Rabi model: sixth level of a sector

A doublet (σz = ±1, σ₊ = σ₋† = |↑⟩⟨↓|) couples to an untruncated oscillator a. In units of a's quantum,
H = a†a + 1.5σz + (a + a†)(σ₊ + σ₋).
Enclose the sixth-lowest eigenvalue E among the states that H connects to |0,↓⟩ (no quanta).

Bounds are rounded outwards (lower ones down, upper ones up). Gaps come from the printed numbers.

aσ₊ annihilates |0,↓⟩, and a†σ₊ and a†σ₋ alternately generate |0,↓⟩, |1,↑⟩, |2,↓⟩, |3,↑⟩, |4,↓⟩, …. In this chain d(n) = ⟨n|H|n⟩ and β(n) = ⟨n−1|H|n⟩², counting sites from 0.
|2j,↓⟩: d(2j) = 2j − 1.5, β(2j) = 2j.
|2j+1,↑⟩: d(2j+1) = (2j+1) + 1.5 = 2j + 2.5, β(2j+1) = 2j+1.
Thus d = −1.5, 2.5, 0.5, 4.5, 2.5, 6.5, 4.5, 8.5, … and β = 0, 1, 2, 3, 4, 5, 6, 7, ….

For any weight q > 0, a link can lower the energy by at most qψ(n)² + (β/q)ψ(n−1)², by a completed square. So H ≥ diag R, with R(n) = d(n) − q(n) − β(n+1)/q(n+1) and q(0) = 0. For the tail, q(2j) = 0.4(2j) and q(2j+1) = 0.5(2j+1) give
R(2j) = 2j − 1.5 − 0.4(2j) − 2 = 1.2j − 3.5,
R(2j+1) = 2j + 2.5 − 0.5(2j+1) − 2.5 = j − 0.5.
Beyond site 15, R(n) ≥ R(16) = 6.1 ≥ x = 3.678, so there the pivots of H − x, eliminated inwards by p(n) = d(n) − x − β(n+1)/p(n+1), are at least q(n). From q(16) = 6.4, rounding down:
p(15): 12.822 − 16/6.4 → 10.322
p(14): 8.822 − 15/10.322 → 7.368
p(13): 10.822 − 14/7.368 → 8.921
p(12): 6.822 − 13/8.921 → 5.364
p(11): 8.822 − 12/5.364 → 6.584
p(10): 4.822 − 11/6.584 → 3.151
p(9): 6.822 − 10/3.151 → 3.648
p(8): 2.822 − 9/3.648 → 0.354
p(7): 4.822 − 8/0.354 → −17.777
p(6): 0.822 + 7/17.777 → 1.215
p(5): 2.822 − 6/1.215 → −2.117
p(4): −1.178 + 5/2.117 → 1.183
p(3): 0.822 − 4/1.183 → −2.56
p(2): −3.178 + 3/2.56 → −2.007
p(1): −1.178 + 2/2.007 → −0.182
p(0): −5.178 + 1/0.182 → 0.316
With five negative pivots, Sylvester's law of inertia allows at most five levels below x, so E ≥ 3.678.

Cutting the chain after site 15 can only raise each level (Ritz). At x = 3.681, rounding up:
p(15): 12.819 → 12.819
p(14): 8.819 − 15/12.819 → 7.649
p(13): 10.819 − 14/7.649 → 8.989
p(12): 6.819 − 13/8.989 → 5.373
p(11): 8.819 − 12/5.373 → 6.586
p(10): 4.819 − 11/6.586 → 3.149
p(9): 6.819 − 10/3.149 → 3.644
p(8): 2.819 − 9/3.644 → 0.35
p(7): 4.819 − 8/0.35 → −18.038
p(6): 0.819 + 7/18.038 → 1.208
p(5): 2.819 − 6/1.208 → −2.147
p(4): −1.181 + 5/2.147 → 1.148
p(3): 0.819 − 4/1.148 → −2.665
p(2): −3.181 + 3/2.665 → −2.055
p(1): −1.181 + 2/2.055 → −0.207
p(0): −5.181 + 1/0.207 → −0.35
Six are negative, so E < 3.681.

Likewise, with more digits and enough sites to converge, for levels 1 to 7:
level | uncoupled | lower | upper
1 | −1.5 | −1.8159 | −1.8158
2 | 0.5 | −0.7641 | −0.7640
3 | 2.5 | 0.5995 | 0.5996
4 | 2.5 | 2.0720 | 2.0721
5 | 4.5 | 3.2354 | 3.2355
6 | 4.5 | 3.6793 | 3.6794
7 | 6.5 | 5.2035 | 5.2036
Levels 5 and 6 stay at least 0.443 apart.

Levels 5 to 7 have the mean spacing D ≈ 0.984. Each row is a separate certificate, whose pivots keep more digits than the worked ones.
last site kept | lower (pivots) | upper (chain cut there) | gap/D | time
5 | 0.10 (tail) | 7.79 | 7.8 | 3 ms
7 | 1.30 (tail) | 5.85 | 4.6 | 2 ms
9 | 2.50 (tail) | 4.21 | 1.7 | 3 ms
12 | 3.668 | 3.698 | 0.030 | 4 ms
16 | 3.679377 | 3.679406 | 2.9e-5 | 5 ms
19 | 3.679389204 | 3.679389244 | 4.1e-8 | 3 ms
(tail): set by the least R further out.

The uncertified eigenvector's largest weights are 24% on |8,↓⟩, 17% on |6,↓⟩ and 17% on |10,↓⟩, with ⟨a†a⟩ ≈ 7.40 and ⟨σz⟩ ≈ −0.341.